Temple's inequality for a cubic potential in three dimensions

(a) A particle in three dimensions has H = −∇² + V with V = r³/4 (ħ²/2m = 1). E₀ is its lowest energy with angular momentum ℓ = 1. Enclose E₀ from the mean and variance of H in simple states, with a proved bound on the next level.
(b) As in (a), with ℓ = 2.

Bounds are rounded outwards (lower ones down, upper ones up), and energy variances are rounded up. Gaps and percentages come from the rounded numbers as printed.

(a) Writing ψ = rYf(r), with Y a spherical harmonic, makes f a radial function in 5 dimensions, with ∇²f = f″ + 4f′/r and weight r⁴.

Let E₁ be the next level in this sector. The harmonic potential V₀ = r² has levels eₙ = 4n + 5. Since
  V − V₀ + 19/8 = r³/4 − r² + 19/8 = (r − 8/3)²(r/4 + 1/3) + 1/216 ≥ 0
min–max gives E₁ ≥ 9 − 19/8 = 53/8.

If E₁ ≥ ρ, then (H − E₀)(H − ρ) ≥ 0, so a state of mean energy η < ρ and variance σ² gives Temple's bounds η − σ²/(ρ − η) ≤ E₀ ≤ η. Take ρ = 53/8.

For f = φ = r^(5/2) e^(−3r), (H + 9)f = (r³/4 + 27/r − 55/(4r²))φ. Averaging over the normalized φ², ⟨rⁿ⁺¹⟩/⟨rⁿ⟩ = (n + 10)/6, so ⟨1/r⁴⟩ = 3/7, ⟨1/r³⟩ = 3/7, ⟨1/r²⟩ = 1/2, ⟨1/r⟩ = 2/3, ⟨r⟩ = 5/3, ⟨r²⟩ = 55/18, ⟨r³⟩ = 55/9 and ⟨r⁶⟩ = 25025/324. Then
  (f, (H + 9)f) = ⟨r³/4 + 27/r − 55/(4r²)⟩ = 55/36 + 18 − 55/8 = 911/72
  ‖(H + 9)f‖² = ⟨r⁶/16 + 27r²/2 − 55r/8 + 729/r² − 1485/(2r³) + 3025/(16r⁴)⟩ = 25025/5184 + 165/4 − 275/24 + 729/2 − 4455/14 + 9075/112 = 839453/5184
so η = −9 + 911/72 = 263/72 and σ² = 839453/5184 − (911/72)² = 2383/1296. Thus E₀ ≥ 263/72 − (2383/1296)/(53/8 − 263/72) = 23375/7704 > 3.03.

So 3.03 ≤ E₀ ≤ 3.66, a gap of 18% of the height above the bottom of the well. Numerically (uncertified) E₀ ≈ 3.556. On the same scale the lower bound misses it by 15%, and the upper by 2.9%. With the numerical E₁ ≈ 7.328 for ρ, this state would give about 3.152 (uncertified).

(b) Writing ψ = r²Yf(r), with Y a spherical harmonic, makes f a radial function in 7 dimensions, with ∇²f = f″ + 6f′/r and weight r⁶.

The harmonic potential V₀ = r² has levels eₙ = 4n + 7. Since
  V − V₀ + 19/8 = r³/4 − r² + 19/8 = (r − 8/3)²(r/4 + 1/3) + 1/216 ≥ 0
min–max gives E₁ ≥ 11 − 19/8 = 69/8.

Take ρ = 69/8.

For f = φ = r² e^(−3r), (H + 9)f = (r³/4 + 30/r − 14/r²)φ. Averaging over the normalized φ², ⟨rⁿ⁺¹⟩/⟨rⁿ⟩ = (n + 11)/6, so ⟨1/r⁴⟩ = 9/35, ⟨1/r³⟩ = 3/10, ⟨1/r²⟩ = 2/5, ⟨1/r⟩ = 3/5, ⟨r⟩ = 11/6, ⟨r²⟩ = 11/3, ⟨r³⟩ = 143/18 and ⟨r⁶⟩ = 10010/81. Then
  (f, (H + 9)f) = ⟨r³/4 + 30/r − 14/r²⟩ = 143/72 + 18 − 28/5 = 5179/360
  ‖(H + 9)f‖² = ⟨r⁶/16 + 15r² − 7r + 900/r² − 840/r³ + 196/r⁴⟩ = 5005/648 + 55 − 77/6 + 360 − 252 + 252/5 = 674861/3240
so η = −9 + 5179/360 = 1939/360 and σ² = 674861/3240 − (5179/360)² < 1.34. Thus E₀ ≥ 1939/360 − 1.34/(69/8 − 1939/360) > 4.97.

So 4.97 ≤ E₀ ≤ 5.39, a gap of 8.0% of the height above the bottom of the well. Numerically (uncertified) E₀ ≈ 5.255. On the same scale the lower bound misses it by 5.4%, and the upper by 2.6%. With the numerical E₁ ≈ 9.246 for ρ, this state would give about 5.039 (uncertified).